A moment hierarchy for spins 1 on a polyhedron of 8 triangles and 10 quadrilaterals

All 16 sites have spin s = 1. H = Σ J Sᵢ·Sⱼ over 32 bonds:
J = 1 on the path 1–2–…–16, 1–10, 1–15, 2–4, 2–16, 3–6, 3–10, 4–16, 5–14, 6–9, 6–10, 7–14, 8–12, 8–13, 9–12, 11–15, 13–15, 14–16
It has 4.3×10⁷ states and 8 site symmetries. Enclose its ground-state energy E₀.

Bounds, including those in the coupled state's steps, are rounded outwards (lower ones down, upper ones up). Gaps and percentages come from the printed bounds.

Luttinger–Tisza. As a matrix, J + diag(μ) ⪰ 0 for μ = 3 on {1,5,6,7,10,11,14,15}, 2 on {2,4,8,12} and 4 on {3,9,13,16}. Then H + ½Σ μSᵢ² is a sum of squares, and E₀ ≥ −½Σ μ s(s+1) = −½(8×3×2 + 4×2×2 + 4×4×2) ≥ −48.000. With s² instead, unentangled states have ⟨H⟩ ≥ −24.000.

Or split H into solvable pieces and their symmetry images, and add up the minima. S(A) sums the spins on the sites A:
  0.5 S₃·S(2,4,6,10) ≥ −0.5×1×(4 + 1) = −2.5; likewise S₉·S(6,8,10,12), S₁₃·S(8,12,14,15) and S₁₆·S(2,4,14,15)
  S₁·S(2,10,15) ≥ −1×(3 + 1) = −4; likewise S₅·S(4,6,14), S₇·S(6,8,14) and S₁₁·S(10,12,15)
  0.25 S(2,3,4)² ≥ 0; likewise S(2,4,16)², S(8,9,12)² and S(8,12,13)²
  0.25 S(3,6,10)² ≥ 0; likewise S(6,9,10)², S(13,14,15)² and S(14,15,16)²
Pairs in several pieces get their full J: 2×0.5 = 1 on 2–3, 2–4, 3–6, 6–10 (and pairs equivalent by symmetry). Subtract the squares' s(s+1) terms, 6×2 = 12. So E₀ ≥ −4×2.5 − 4×4 − 12 = −38. Luttinger–Tisza's optimum would make S₁·S(2,10,15) ≈ −6.0, below its minimum.

From above, couple spins of sizes a and b to c (a ⊗ b → c), step by step. In a coupled state Sᵢ acts as gᵢS(A) (projection theorem), with g = 1 at first. Joining A to B adds the energy K times the product S(A)·S(B), where K = Σ J gᵢgⱼ over the bonds between them:
  Align S(3,9,13,16) to 4: g = 1/4.
  Align S(4,6,14) to 3: g = 1/3.
  Align S(10,12,15) to 3: g = 1/3.
  S(4,6,14) with S₅, 3 ⊗ 1 → 2: product (6 − 12 − 2)/2 = −4, K = 3×1×(1/3) = 1, energy −4; g scales by (12 − 4)/6 = 4/3 and −1/3.
  S(10,12,15) with S₁₁, 3 ⊗ 1 → 2: product (6 − 12 − 2)/2 = −4, K = 3×1×(1/3) = 1, energy −4; g scales by (12 − 4)/6 = 4/3 and −1/3.
  S(4,5,6,14) with S₈, 2 ⊗ 1 → 3: product (12 − 6 − 2)/2 = 2, K = 0, energy 0; g scales by (6 + 2)/12 = 2/3 and 1/3.
  S₂ with S(10,11,12,15), 1 ⊗ 2 → 3: product (12 − 2 − 6)/2 = 2, K = 0, energy 0; g scales by (2 + 2)/12 = 1/3 and 2/3.
  S₁ with S(2,10,11,12,15), 1 ⊗ 3 → 2: product (6 − 2 − 12)/2 = −4, K = 1×(1/3) + 2×1×(8/27) = 25/27, energy −100/27; g scales by (2 − 4)/6 = −1/3 and 4/3.
  S(1,2,10,11,12,15) with S(3,9,13,16), 2 ⊗ 4 → 2: product (6 − 6 − 20)/2 = −10, K = 2×1×(1/4)×(4/9) + 6×1×(1/4)×(32/81) = 22/27, energy −220/27; g scales by (6 − 10)/6 = −2/3 and 5/3.
  S(1,2,3,9…13,15,16) with S₇, 2 ⊗ 1 → 3: product (12 − 6 − 2)/2 = 2, K = 0, energy 0; g scales by (6 + 2)/12 = 2/3 and 1/3.
  S(1,2,3,7,9…13,15,16) with S(4,5,6,8,14), 3 ⊗ 3 → 0: product (0 − 12 − 12)/2 = −12, K > 0.766549, energy < −9.1985.
So E₀ ≤ −2×4 − 100/27 − 220/27 − 9.1985 < −29.050, with S = 0.

Matrix-product states of spin 0 keeping 10, 30, 100 and 300 multiplets (7 s) certify E₀ ≤ −30.378, −30.764, −30.790 and −30.790. From below, minimize ⟨H⟩ over moments that obey ⟨O†O⟩ ≥ 0 for O in a growing span of operators, and two commutator conditions that any ground state meets. Quadratics are Sᵢ·Sⱼ, Sᵢ×Sⱼ and the symmetric traceless tensors SᵢᵃSⱼᵇ (also with i = j). Gaps are relative to the best trial energy, −30.790:
  the identity and the 16 spins, which is Luttinger–Tisza with the best μ (26 moments, <0.1 s): E₀ ≥ −48.000, gap 56%
  + quadratics on the 32 bonds (307 moments, 0.2 s): E₀ ≥ −31.627, gap 2.7%
  + quadratics on 84 pairs within distance 2 (964 moments, 2 s): E₀ ≥ −31.221, gap 1.4%
  + quadratics on all 120 pairs (1084 moments, 3 s): E₀ ≥ −31.144, gap 1.1%
  + ⟨[H, Sᵢ·Sⱼ×Sₖ]⟩ = 0 (1084 moments, 3 s): E₀ ≥ −31.123, gap 1.1%
  + ⟨[O†, [H, O]]⟩ ≥ 0 (1084 moments, 12 s): E₀ ≥ −31.037, gap 0.80%
So −1.9399 ≤ E₀/16 ≤ −1.9243. Entanglement gains at least −24 + 30.79 = 6.79, and the enclosure's width, 0.247, is 3.6% of that.

The quadratics gain 16.856 in reaching −31.144. That bound falls to −32.418 (8% of the gain lost) without Sᵢ·Sⱼ, falls to −37.507 (38% of the gain lost) without Sᵢ×Sⱼ and barely changes without the tensors.

Uncertified mean ⟨Sᵢ·Sⱼ⟩ in the last relaxation (trial state in brackets), for 44 of the 120 pairs:
  distance 1: −1.362 (−1.361) on 4 pairs like 1–2, −1.256 (−1.250) on 8 pairs like 1–10, −1.194 (−1.195) on 8 pairs like 2–3, 0.727 (0.785) on 2 pairs like 2–4, −1.081 (−1.090) on 8 pairs like 3–6, 0.606 (0.680) on 2 pairs like 6–10
  distance 2: 0.821 (0.838) on 8 pairs like 1–3
  distance 3: 0.408 (0.503) on 2 pairs like 1–5
  distance 4: 0.656 (0.695) on 2 pairs like 2–8
The pieces' gap of 23% arises as the trial state's unrounded correlations give 0.5 S₃·S(2,4,6,10) ≈ −2.28 against −2.5, S₁·S(2,10,15) ≈ −3.86 against −4, 0.25 S(2,3,4)² ≈ 0.70 against 0 and 0.25 S(3,6,10)² ≈ 0.75 against 0.

With ⟨H⟩ at most the trial energy, quadratics and commutators certify that in any ground state ⟨Sᵢ·Sⱼ⟩, averaged over the 2 pairs like 2–4, is in [0.188, 0.888], out of [−2, 1]. Likewise S(S+1) ≤ 1.3, so the total spin is 0.